Frustrating spins 1/2 on a pair of butterflies linked at the wing tips

All 8 sites have spin s = 1/2. H = Σ J Sᵢ·Sⱼ over 12 bonds:
J = 4 on 1–3, 1–4, 3–7, 5–8, 6–7
J = 1 on 1–2, 5–6
J = x on 2–3, 2–4, 4–8, 5–7, 6–8
As x rises from 0, bound the first point x* at which the ground state's total spin changes.

Bounds are rounded outwards (lower ones down, upper ones up), and the intercepts and slopes of the states' lines are rounded up. Percentages come from the printed bounds.

Write H = A + xB. For x ≤ 0, Lieb–Mattis applies to the sublattices {1,5,7} and {2,3,4,6,8}, of spins 3×1/2 = 3/2 and 5×1/2 = 5/2, so S = 1. Let E be the lowest energy with S = 1, and F that of the other 4 sectors. Certified diagonalization (<0.1 s) gives, at x = 0:
S | multiplets | energy ≥ | slope ⟨B⟩ ≤
0 | 14 | −10.534 | −0.621
1 | 28 | −10.861 | 0.475
2 | 20 | −6.775 | 0.825
3 | 7 | −1.915 | 0.938
4 | 1 | 5.499 | 1.251

Split B into solvable pieces, with S(…) summing spins:
  S₂·S(3,4) ≥ −(1/2)×(1 + 1) = −1
  S₈·S(4,6) ≥ −(1/2)×(1 + 1) = −1
  S₅·S₇ ≥ −(1/2)×(1/2 + 1) = −0.75
So B ≥ −1 − 1 − 0.75 = −2.75. By Weyl, F ≥ −10.534 − 2.75x while E's state at x = 0 gives E ≤ −10.86 + 0.475x, so x* ≥ 0.326/3.225 ≥ 0.101.

E and F are concave, so they lie above their chords and below their states' lines ⟨A⟩ + x⟨B⟩. The spin holds while one of E's lines is under F's chords, and has changed once one of F's lines is under E's chords. A coarse scan first finds the spin changed at x = 0.5, so start there.
x = 0.5: E ≥ −10.674 with line −10.805 + 0.263x, and F ≥ −10.909 (S = 0) with line −10.472 − 0.872x.
  −10.805 + 0.263x minus F's chord is −0.271 at 0 and 0.2355 at 0.5, so x* ≥ 0.5×0.271/0.5065 ≥ 0.267.
  −10.472 − 0.872x minus E's chord is 0.389 at 0 and −0.234 at 0.5, so x* ≤ 0.5×0.389/0.623 ≤ 0.313.
x = 0.3: E ≥ −10.736 with line −10.841 + 0.355x, and F ≥ −10.744 (S = 0) with line −10.511 − 0.775x.
  −10.841 + 0.355x minus F's chord is −0.307 at 0 and 0.0095 at 0.3, so x* ≥ 0.3×0.307/0.3165 ≥ 0.2909.
  −10.511 − 0.775x minus E's chord is 0.35 at 0 and −0.0075 at 0.3, so x* ≤ 0.3×0.35/0.3575 ≤ 0.2938.
x = 0.292: E ≥ −10.7386 with line −10.843 + 0.3577x, and F ≥ −10.7377 (S = 0) with line −10.5122 − 0.7719x.
  [0, 0.292] is safe: at worst, at 0.292, −10.7385 < −10.7377.
  −10.843 + 0.3577x minus F's chord is −0.0008516 at 0.292 and 0.00831 at 0.3, so x* ≥ 0.292 + 0.008×0.0008516/0.0091616 ≥ 0.2927.
  −10.5122 − 0.7719x minus E's chord is 0.0010052 at 0.292 and −0.00777 at 0.3, so x* ≤ 0.292 + 0.008×0.0010052/0.0087752 ≤ 0.2930.

So 0.2927 ≤ x* ≤ 0.2930. The width is 0.10% of the lower end, and Weyl's bound reached 35% of that end. To first order in x, S = 0 would cross at (−10.534 + 10.861)/(0.475 + 0.621) ≈ 0.298. Classical spins start to cant near 0.248. Further diagonalization finds a ground state with S = 0 at x = 0.294, 0.5, 1, 1.5, 2, 3, 5 and 10.